Contact forces on a line: energy bounds for ABC with masses 1 : 2 : 1

Particles on a continuous line, at zero total momentum, have H = Σpᵢ²/2mᵢ − Σgᵢⱼ δ(xᵢ − xⱼ), with ħ = 1, masses m_A = 1, m_B = 2 and m_C = 1, and couplings g_AC = 3, g_BC = 4 and g_AB = 1, 2 or 5. Bound the bottom E of the spectrum of ABC, and test its stability.

Bounds given as decimals are rounded outwards (lower ones down, upper ones up), and decimal values of ε down. Percentages come from the printed numbers.

Pairs. If the kinetic energy is shared out as Σaᵢⱼpᵢⱼ², with pᵢⱼ conjugate to xᵢ − xⱼ, each attractive pair contributes at least −g²/4a. With μ the reduced mass, the naive a = 1/(4μ) drops the pairs' overall motion, and Hall and Post's a = (mᵢ + mⱼ)/(2μΣm) does not. Their optimized version also mixes spectators' momenta into each pᵢⱼ (particles are numbered alphabetically). Percentages are gaps to the best upper bound, relative to its size.
For g_AB = 1, the attractive pairs AB, AC and BC get a = (3/8, 1/2, 3/8) and E ≥ −2/3 − 9/2 − 32/3 = −95/6 (67%), or a = (9/16, 1/2, 9/16) and E ≥ −4/9 − 9/2 − 64/9 = −217/18 (27%). With p₁₂ = (p₁ − p₂)/2 − (3/14)p₃, p₁₃ = (p₁ − p₃)/2 − (3/14)p₂ and p₂₃ = (p₂ − p₃)/2, the shares can be a = (0.21267, 0.72309, 0.67361), rounded down, and E ≥ −10.226 (8.0%).
For g_AB = 2, the attractive pairs AB, AC and BC get a = (3/8, 1/2, 3/8) and E ≥ −8/3 − 9/2 − 32/3 = −107/6 (56%), or a = (9/16, 1/2, 9/16) and E ≥ −16/9 − 9/2 − 64/9 = −241/18 (17%). With p₁₂ = (p₁ − p₂)/2 − (1/5)p₃, p₁₃ = (p₁ − p₃)/2 − (3/22)p₂ and p₂₃ = (p₂ − p₃)/2 + (1/14)p₁, the shares can be a = (0.3896, 0.6015, 0.6353), rounded down, and E ≥ −12.61 (11%).
For g_AB = 5, the attractive pairs AB, AC and BC get a = (3/8, 1/2, 3/8) and E ≥ −50/3 − 9/2 − 32/3 = −191/6 (56%), or a = (9/16, 1/2, 9/16) and E ≥ −100/9 − 9/2 − 64/9 = −409/18 (12%). With p₁₂ = (p₁ − p₂)/2 − (1/6)p₃, p₁₃ = (p₁ − p₃)/2 + (1/18)p₂ and p₂₃ = (p₂ − p₃)/2 + (3/14)p₁, the shares can be a = (0.6170, 0.4487, 0.5429), rounded down, and E ≥ −22.52 (11%).

Orderings. Cut space into the orderings of the particles, and split each contact's g into shares y and y′ for the two orderings that meet there. In one ordering, give the particles numbers u that step up by y from left to right. Completing the squares |∂ᵢΨ + 2mᵢuᵢΨ|², with Σmu shifted to 0, absorbs those shares and leaves the energy ε = −2[Σmu² − (Σmu)²/Σm], so E ≥ min ε. One choice is y = g/2. Another is Barta's, 2mᵢuᵢ = −∂ᵢ ln ψ for ψ = exp(−Σκᵢⱼ|xᵢ − xⱼ|) with κ = μg, and then ε is ψ's local energy. Mirror images are counted together.
For g_AB = 1, κ = 2/3 (AB), 3/2 (AC) and 8/3 (BC).
ordering | ε for y = g/2 | 2mu from ψ | its ε
ABC | −59/8 | −13/6, −2, 25/6 | −433/36
ACB | −139/8 | −13/6, −7/6, 10/3 | −209/36
BAC | −43/8 | −10/3, −5/6, 25/6 | −425/36
Halving is limited by ACB, where u = (0, 3/2, 7/2) and E ≥ −2[107/4 − (17/2)²/4] = −139/8 (84%). Barta's choice is limited by ABC, and gives E ≥ −433/36 (27%).
For g_AB = 2, κ = 4/3 (AB), 3/2 (AC) and 8/3 (BC).
ordering | ε for y = g/2 | 2mu from ψ | its ε
ABC | −19/2 | −17/6, −4/3, 25/6 | −473/36
ACB | −139/8 | −17/6, −7/6, 4 | −313/36
BAC | −67/8 | −4, −1/6, 25/6 | −457/36
Halving is limited by ACB, where u = (0, 3/2, 7/2) and E ≥ −2[107/4 − (17/2)²/4] = −139/8 (52%). Barta's choice is limited by ABC, and gives E ≥ −473/36 (15%).
For g_AB = 5, κ = 10/3 (AB), 3/2 (AC) and 8/3 (BC).
ordering | ε for y = g/2 | 2mu from ψ | its ε
ABC | −163/8 | −29/6, 2/3, 25/6 | −737/36
ACB | −139/8 | −29/6, −7/6, 6 | −769/36
BAC | −187/8 | −6, 11/6, 25/6 | −697/36
Halving is limited by BAC, where u = (0, 5/2, 4) and E ≥ −2[89/4 − (13/2)²/4] = −187/8 (15%). Barta's choice is limited by ACB, and gives E ≥ −769/36 (4.9%).

Best shares. Maximizing min ε, with y + y′ ≥ g at each contact, is a convex problem, whose solution is rounded here. The last column compares its multipliers with the orderings' probabilities in the best one-term trial state, each rounded so that they add up to 1. For g_AB = 1:
ordering | y | ε | probability
ABC | 0.6, 2.26 | −9.558 | 0.393 / 0.364
ACB | 0.77, 1.74 | −9.625 | 0.343 / 0.394
BAC | 0.4, 2.23 | −9.564 | 0.264 / 0.242
So E ≥ −9.625, and with six decimals in y, E ≥ −9.582 (1.2%, 0.06 s).
For g_AB = 2:
ordering | y | ε | probability
ABC | 1.073, 2.213 | −11.45 | 0.393 / 0.379
ACB | 0.997, 1.787 | −11.45 | 0.331 / 0.360
BAC | 0.927, 2.003 | −11.46 | 0.276 / 0.261
So E ≥ −11.46, and with six decimals in y, E ≥ −11.447 (0.39%, 0.01 s).
For g_AB = 5:
ordering | y | ε | probability
ABC | 2.546, 1.947 | −20.37 | 0.401 / 0.400
ACB | 1.767, 2.053 | −20.37 | 0.286 / 0.280
BAC | 2.454, 1.233 | −20.38 | 0.313 / 0.320
So E ≥ −20.38, and with six decimals in y, E ≥ −20.3701 (0.020%, 0.02 s).

Upper bounds. The state exp(−Σ c × gap between neighbours) is continuous if each rate c depends only on the two groups that the gap separates, and an ordering then has weight Π1/c, as does its mirror image.
For g_AB = 1, ψ has c = 13/6 (A|BC), 10/3 (B|AC) and 25/6 (C|AB), and the weighted mean of its ε gives E ≤ −9.295. Rates (2.4, 3.6, 3.9) give −9.411, and a sum of six such terms gives −9.468 (0.7 s).
For g_AB = 2, ψ has c = 17/6 (A|BC), 4 (B|AC) and 25/6 (C|AB), and the weighted mean of its ε gives E ≤ −499/44. Rates (2.9, 4.2, 4) give −11.378, and a sum of six such terms gives −11.403 (0.4 s).
For g_AB = 5, ψ has c = 29/6 (A|BC), 6 (B|AC) and 25/6 (C|AB), and the weighted mean of its ε gives E ≤ −733/36. Rates (4.8, 6, 4.2) give −20.3640, and a sum of six such terms gives −20.3661 (0.5 s).

Result. The same method bounds the fragments, whose energies are the break-up thresholds. For g_AB = 1, −9.582 ≤ E ≤ −9.468. The thresholds obey E(BC) ≥ −16/3, E(AC) ≥ −9/4 and E(AB) ≥ −1/3, so ABC is stable by at least 4.1. For g_AB = 2, −11.447 ≤ E ≤ −11.403. The thresholds obey E(BC) ≥ −16/3, E(AC) ≥ −9/4 and E(AB) ≥ −4/3, so ABC is stable by at least 6.0. For g_AB = 5, −20.3701 ≤ E ≤ −20.3661. The thresholds obey E(AB) ≥ −25/3, E(BC) ≥ −16/3 and E(AC) ≥ −9/4, so ABC is stable by at least 12.